Two strictly correlated electrons in a triple dot

In the continuous plane, the density ρ is a sum of normalized Gaussians ∝ exp(−a|r − R|²) with centres R on the z axis: weight 1 with a = 1 at z = 0, weight 0.25 with a = 4 at z = 1.5 and weight 0.75 with a = 2 at z = 3. At distance d the two electrons repel with 1/d. V is the least mean repulsion of any plan, a joint distribution of their positions with density ρ.

Bounds on V are rounded outwards (lower ones down, upper ones up). Percentages come from the printed numbers.

Let s be the distance from the z axis. Each electron has ⟨z⟩ = 1.312, a variance of 2.29 in z, and ⟨s²⟩ = 0.359. The mean d² is at most about 4(2.29 + 0.359), which would need a fixed centre of mass. As 1/d is falling and convex in d², V ≥ 0.307, which misses by 10% of V (in percentages, the best upper bound below stands for V). Independent electrons would repel by 0.902 (uncertified).

Putting them on opposite sides of the axis keeps ρ and maximizes d² = (z − z′)² + (s + s′)², which leaves a transport problem in the half-plane of (z, s). On a mesh, a plan that pairs cells gives an upper bound. A bilinear Kantorovich potential with u(r) + u(r′) ≤ 1/d everywhere gives V ≥ ∫ρu. Both allow for the curvature of 1/d, at most 2/d³, inside the cells, and for the density beyond the mesh.
cells | V ≥ | V ≤ | gap/V | time
18×6 | 0.3174 | 0.3449 | 8.1% | 0.2 s
30×10 | 0.3360 | 0.3423 | 1.8% | 0.5 s
48×16 | 0.33955 | 0.34144 | 0.55% | 4 s
72×24 | 0.34039 | 0.34114 | 0.22% | 38 s
108×36 | 0.34068 | 0.34100 | 0.094% | 460 s

Moving the dots, with their shapes fixed (72×24 cells):
centres | V ≥ | V ≤
0, 0.375, 0.75 | 0.6347 | 0.6374
0, 0.75, 1.5 | 0.5217 | 0.5234
0, 2.25, 4.5 | 0.2449 | 0.2455

The rest is uncertified, from the finest mesh. For an electron at a given z, the table has the density per unit length, the mean number to its left, its partner's mean position and distance, u on and off the axis, and half the Hartree potential on the axis, which an independent partner would give. Only the potentials' slopes are comparable.
z | per length | number to the left | partner's z | distance | u, s = 0 | u, s = 0.5 | ½v_H
−1 | 0.21 | 0.08 | 1.6 | 2.8 | 0.085 | 0.077 | 0.72
−0.5 | 0.44 | 0.24 | 2.3 | 3.0 | 0.143 | 0.136 | 0.96
0 | 0.56 | 0.50 | 2.8 | 3.0 | 0.195 | 0.187 | 1.10
0.5 | 0.44 | 0.76 | 3.1 | 2.9 | 0.249 | 0.239 | 1.08
1 | 0.31 | 0.94 | 3.2 | 2.8 | 0.308 | 0.292 | 1.05
1.5 | 0.35 | 1.11 | −0.8 | 2.7 | 0.310 | 0.284 | 1.10
2 | 0.20 | 1.25 | −0.6 | 2.8 | 0.247 | 0.230 | 1.00
2.5 | 0.37 | 1.37 | −0.3 | 3.0 | 0.190 | 0.178 | 1.09
3 | 0.60 | 1.62 | 0.1 | 3.1 | 0.138 | 0.129 | 1.20
3.5 | 0.36 | 1.88 | 0.7 | 2.9 | 0.084 | 0.076 | 0.95

The plan has a correlation coefficient of −0.61 along the axis and −0.80 across it. Its mean d² is 8.67744, against the limit of 10.6, and d has mean 2.94166 and spread 0.16. With 0.86 electrons below z = 0.75, both lie on one side of it with probability 0.14; the least possible is 0.14, and independence gives 0.51.